Lower bounds from smaller clusters, for ⁹Be K⁻ K⁻ μ⁻

Four point charges move in continuous three-dimensional space, with H = Σ pᵢ²/2mᵢ + Σᵢ<ⱼ qᵢqⱼ/rᵢⱼ and ħ = 1. Particles 1 to 4 are ⁹Be, K⁻, K⁻, μ⁻, with charges +4, −1, −1, −1 and masses 79.43, 4.672, 4.672, 1 in muon masses, so that energies are in muonic hartree. Only Coulomb forces act, and nothing decays. E is the bottom of the spectrum, at zero total momentum, with identical particles symmetric in space. Labels such as 12 name groups of particles. Bound E by splitting H.

Bounds are rounded outwards (lower ones down, upper ones up). Gaps, and percentages of them, come from the printed numbers.

If H is split into pieces, E is at least the sum of their ground energies. An attraction −g/r with kinetic energy νk²/2, where the momentum k is conjugate to the separation, has the ground energy −g²/(2ν). An isolated pair has ν = 1/mᵢ + 1/mⱼ:
attracting pairs | g | ν | energy alone
12, 13 | 4 | 1/79.43 + 1/4.672 | −35.30
14 | 4 | 1/79.43 + 1 | −7.901

Drop the repulsions (23, 24, 34) and divide each particle's kinetic energy equally among its attractions. Rounded down, the pairs get ν₁₂ = ν₁₃ = 0.2182; ν₁₄ = 1.004, so E ≥ −½[2 × 16/0.2182 + 16/1.004] ≥ −81.30. Better, particle 1 gives 0.5 to 12 and 0.5 to 13. Then ν₁₂ = ν₁₃ = 0.2203; ν₁₄ = 1, and E ≥ −½[2 × 16/0.2203 + 16/1] ≥ −80.63.

At zero total momentum p₁ can be eliminated, and any combination Σcₙpₙ with cⱼ − cᵢ = 1 (and c₁ = 0) is conjugate to the separation of i and j. A semidefinite program picks
k₁₂ = p₂ + 0.028p₃ + 0.044p₄, ν₁₂ = 0.226
k₁₃ = 0.028p₂ + p₃ + 0.044p₄, ν₁₃ = 0.226
k₁₄ = 0.002p₂ + 0.002p₃ + p₄, ν₁₄ = 1.01
To three decimals, Σνk² is 0.226p₂² + 0.226p₃² + 1.011p₄² + 0.025p₂·p₃ + 0.024p₂·p₄ + 0.024p₃·p₄, and twice the kinetic energy is 0.227p₂² + 0.227p₃² + 1.013p₄² + 0.025p₂·p₃ + 0.025p₂·p₄ + 0.025p₃·p₄. Unrounded, the latter minus the former is positive semidefinite. So E ≥ −½[2 × 16/0.226 + 16/1.01] ≥ −78.72.

A triple can also keep part of a repulsion. Each takes a positive part of the kinetic form, which fixes its three ν (rounded here, with their shares of the isolated values; the rest of each is spent in triples that lack that pair). Its energy is at least inf (hφ)/φ for its Hamiltonian h and any φ > 0 (Barta). Here log φ is a polynomial of 255 terms in compactified distances, and Bernstein expansions verify the infimum. With optimized shares:
123: potential −3.64/r₁₂ − 3.64/r₁₃ + 1/r₂₃, with ν₁₂ = 0.2050 (90%), ν₁₃ = 0.2050 (90%), ν₂₃ = 0.3838 (90%). Its pair 12 alone would have −32.32, and the triple is above −54.302.
124 (and likewise 134): potential −0.36/r₁₂ − 2/r₁₄ + 1/r₂₄, with ν₁₂ = 0.02161 (9.5%), ν₁₄ = 0.50629 (50%), ν₂₄ = 0.50529 (42%). Its pair 14 alone would have −3.950, and the triple is above −4.075.
So E ≥ −54.302 − 2 × 4.075 ≥ −62.46.

From above, 200 correlated Gaussians give E ≤ −62.27, in ball arithmetic. Relative to that energy:
pieces | E ≥ | gap | seconds
pairs, equal shares | −81.30 | 31% | –
pairs, tuned shares | −80.63 | 29% | –
pairs, mixed momenta | −78.72 | 26% | 0.02
triples | −62.46 | 0.31% | 45
Thus −62.46 ≤ E ≤ −62.27, from the row for triples. Triples close 99% of the gap that pairs leave.

The rest is uncertified. The triples' own trial energies add up to −62.31, so up to about 79% of their gap comes from bounding them, and the rest from the splitting. With the repulsions dropped, the best triples would give about −78.5. In the Gaussian state the repulsion is 9.73 (23) and 4.12 (24, 34), or 84% of the pairs' gap of 16.45. Each triple's mean in that state exceeds its bound. The last column is the loss, relative to |E|, of the best splitting without that triple and its copies.
triple | mean | excess, over all copies | loss without it
123 | −54.206 | 0.096 | 17%
124 (×2) | −4.037 | 0.076 | 9.3%

The relaxations' optimal ⟨1/r⟩, beside the Gaussian state's:
pairs | coupling | pairs' optimum | triples' optimum | Gaussians
12, 13 | −4 | 17.7 | 16 | 16.2
14 | −4 | 3.96 | 2.2 | 2.13
23 | +1 | dropped | 9.7 | 9.73
24, 34 | +1 | dropped | 2.0 | 2.06